BH⁵⁺ at a bond length of 1.5, lowest δ state: finding a lower bound with a short, complete proof

An electron moves around two fixed nuclei on the z axis: A, of charge 5, at z = −0.75, and B, of charge 1, at z = 0.75. The boron nucleus is A, not B. The electron's distances are a from A and b from B. E is the lowest level with angular momentum 2 about the z axis. In atomic units, without the constant Coulomb energy between A and B,
  H = −∇²/2 + V, with V = −5/a − 1/b.
A large variational calculation gives a computed E, which guides the searches but is not used in the proofs. The task is to prove a lower bound without a basis set, and to find an upper bound.

Use the prolate spheroidal coordinates λ = 2(a + b)/3 and μ = 2(a − b)/3, and let p = λ² − μ², so that λ ≥ 1, −1 ≤ μ ≤ 1 and V = 16μ/(3p) − 8λ/p. The lowest state is unique and has no nodes beyond those that its symmetry forces, so it is χ times a function of λ and μ, where χ = (x + iy)². As ∇²χ = 0, ∇²(χf) = χΔf, where Δf = ∇²f + 2∇χ·∇f/χ. Then
  |∇λ|² = 16(λ² − 1)/(9p), |∇μ|² = 16(1 − μ²)/(9p), ∇λ·∇μ = 0, Δλ = 32λ/(3p), Δμ = −32μ/(3p).

The local energy of φ = χ exp(−S) is
  W = Hφ/φ = V + ΔS/2 − |∇S|²/2.
For any state ψ of this form, integration by parts gives ⟨ψ|H − W|ψ⟩ = ∫|∇ψ − ψ∇φ/φ|²/2 ≥ 0, so E ≥ inf W (Barta's inequality). Here S must be finite inside the region. It may have cusps, but no kink across a surface, which would add a delta function to W. To be checked by hand, the proof must be short, so allow at most 20 terms in the numerator of W minus a constant, as one fraction in λ and μ. Limits are for ε → 0⁺. Proved bounds are rounded outwards, the window comes from the printed bounds, and its percentage is rounded up.

A beam search adds simple terms to S one at a time, within that limit, with constants sized from the variational calculation. At each step it keeps up to three forms of S, judged by their gap to the computed E and the length of the numerator, and in all it tries about 90. The steps below retrace the start of the winning form, and show in hindsight that all but the last fall short of the final bound. Each new term is compared with others that are picked afterwards, from those that do clearly worse, or from the best few of those that are too long for the search.

Start with S = αλ + βμ, for which
  W = −8α²(λ² − 1)/(9p) − 8β²(1 − μ²)/(9p) + 8(2α − 3)λ/(3p) + 16(1 − β)μ/(3p).
A search over simple configurations finds a few that bound inf W from above.
  At λ = 1, μ = 1 − ε (at B), εW tends to C₁ = 8α/3 − 8β/3 − 4/3, which must not be negative.
  At λ = 3, μ = −1 (on the axis, 1.5 from A), W is W₁ = −8α²/9 + 2α + 2β/3 − 11/3.
So inf W ≤ W₁ + C₁/4 = −8α²/9 + 8α/3 − 4 = −2 − 2(2α − 3)²/9. Whatever the coefficients, that is at most −2.

Some candidates for a term γf, with all the coefficients optimized (computed):
  f | terms in the numerator | best γ | inf W
  ln(4 − μ) | 11 | 2.2 | −1.849
  ln(5 + λ² − μ²) | 22 | 0.51 | −1.925
  μ² | 7 | −0.079 | −1.855
  μ²/(0.3 + μ²) | 21 | −0.13 | −1.949
The winning form has f = ln(4 − μ), for which Δf = (96μ/(4 − μ) − 16(1 − μ²)/(4 − μ)²)/(9p), so that S = αλ + βμ + γ ln(4 − μ).
The winning form has one more term, ln(λ), which raises inf W to about −1.8412 (computed). But no short proof is found beyond this step, so stop here.
This step's optimum has α ≈ 1.40, β ≈ 1.59 and γ ≈ 2.21. To leave room to round the coefficients, aim for E ≥ −1.85. No short proof of that is found, so settle for E ≥ −1.853. The best bound proved along the way is E ≥ −1.843, with S = 571λ/400 + 633μ/400 + 219 ln(4 − μ)/100 − 7 ln(λ)/100, but its proof is not short enough to check by hand.

Round the coefficients to fractions one at a time, optimizing the rest again. Repeat with larger denominators, and keep the shortest proof found. With S = 1.4λ + 1.6μ + 2.25 ln(4 − μ),
  p(V + 1.853) = 1853λ²/1000 − 8λ + 16μ/3 − 1853μ²/1000
  pΔS/2 = 112λ/15 − 128μ/15 + 12μ/(4 − μ) − 2(1 − μ²)/(4 − μ)²
  p|∇S|²/2 = 392(λ² − 1)/225 + 8(1 − μ²)(1.6 − 2.25/(4 − μ))²/9
The variables separate, as p(W + 1.853) = F + G with
  F = 392/225 − 8λ/15 + 997λ²/9000
  G = −16μ/5 − 1853μ²/1000 + 12μ/(4 − μ) − 2(1 − μ²)/(4 − μ)² − 8(1 − μ²)(1.6 − 2.25/(4 − μ))²/9
Numerically, F is lowest near λ = 2.41, at 1.100, and G near μ = 0.36, at −1.083. As p > 0, it is enough to prove F ≥ 1.09 and G ≥ −1.09.
Clearing the denominators of F,
  N = 9000(F − 1.09) = 5870 − 4800λ + 997λ²
Put λ = 1 + w, with w ≥ 0. Then
  N = 2067 − 2806w + 997w²
Rounding each coefficient down gives N ≥ Q, where
  Q = 2060 − 2810w + 997w²
    Its terms come closest to cancelling near w = 1.4, so try simple squares, including some that are small there, and choose among them by linear programming:
    = 61(10 − 7w)²/3 + 80/3 + 110w/3 + 2w²/3
Clearing the denominators of G,
  M = 9000(1.09 + G)(4 − μ)² = 1180 − 1040μ + 678μ² − 1624μ³ + 3803μ⁴
Put μ = 2v − 1, with 0 ≤ v ≤ 1. Then
  M = 8325 − 44960v + 113472v² − 134688v³ + 60848v⁴
    Its terms come closest to cancelling near v = 0.8, so try simple squares, including some that are small there, and choose among them by linear programming:
    = 7000(1 − 3v + 2v²)² + 2(37 + 640v²)(4 − 5v)² + 141 + 142v² + 512v³ + 848v⁴
In the final forms, every term is a product of squares and of factors that are nonnegative in the allowed ranges, so W ≥ −1.853 everywhere, and E ≥ −1.853.

For an upper bound, try ψ = χP exp(−S), with S = αλ and P a polynomial. With the parameters optimized (computed), a constant polynomial gives −1.7065.
For one more term in it, 10 candidates are tried. The best, and a few of those that do clearly worse, would give:
  μ: −1.8219
  λ: −1.7068
  λ²: −1.7067
  λμ²: −1.7074
Keep μ.
The other nine are tried for the next term, and are listed in the same way:
  μ³: −1.8220
  μ²: −1.8377
  λ²μ²: −1.8302
  λμ²: −1.8355
Keep μ².

Take S = 7λ/5 and P = 6 − 7μ + 4μ². By the variational principle E ≤ ⟨WP² + |∇P|²/2⟩/⟨P²⟩, where ⟨X⟩ is the mean of X with weight |χ|² exp(−2S). Here
  W = V + ΔS/2 − |∇S|²/2 = 8(49 − 15λ + 150μ − 49λ²)/(225p)
  P² = 36 − 84μ + 97μ² − 56μ³ + 16μ⁴
  |∇P|²/2 = 8(49 − 112μ + 15μ² + 112μ³ − 64μ⁴)/(9p)
The volume element times |χ|² is proportional to (1 − μ²)²(λ² − 1)²(λ² − μ²), with μ from −1 to 1 and λ from 1 to ∞. Every integrand is then a polynomial times exp(−kλ), and the integrals Aₙ of λⁿ exp(−kλ) obey Aₙ = A₀ + nAₙ₋₁/k.
With the exact means, ⟨P²⟩ ≈ 50.1288 and ⟨WP² + |∇P|²/2⟩ ≈ −92.1118, which proves E ≤ −1.8375.

Together, −1.853 ≤ E ≤ −1.8375, a window of 0.0155. The continuum for this symmetry starts at 0, so the state is bound, and the window is at most 0.85% of its binding energy.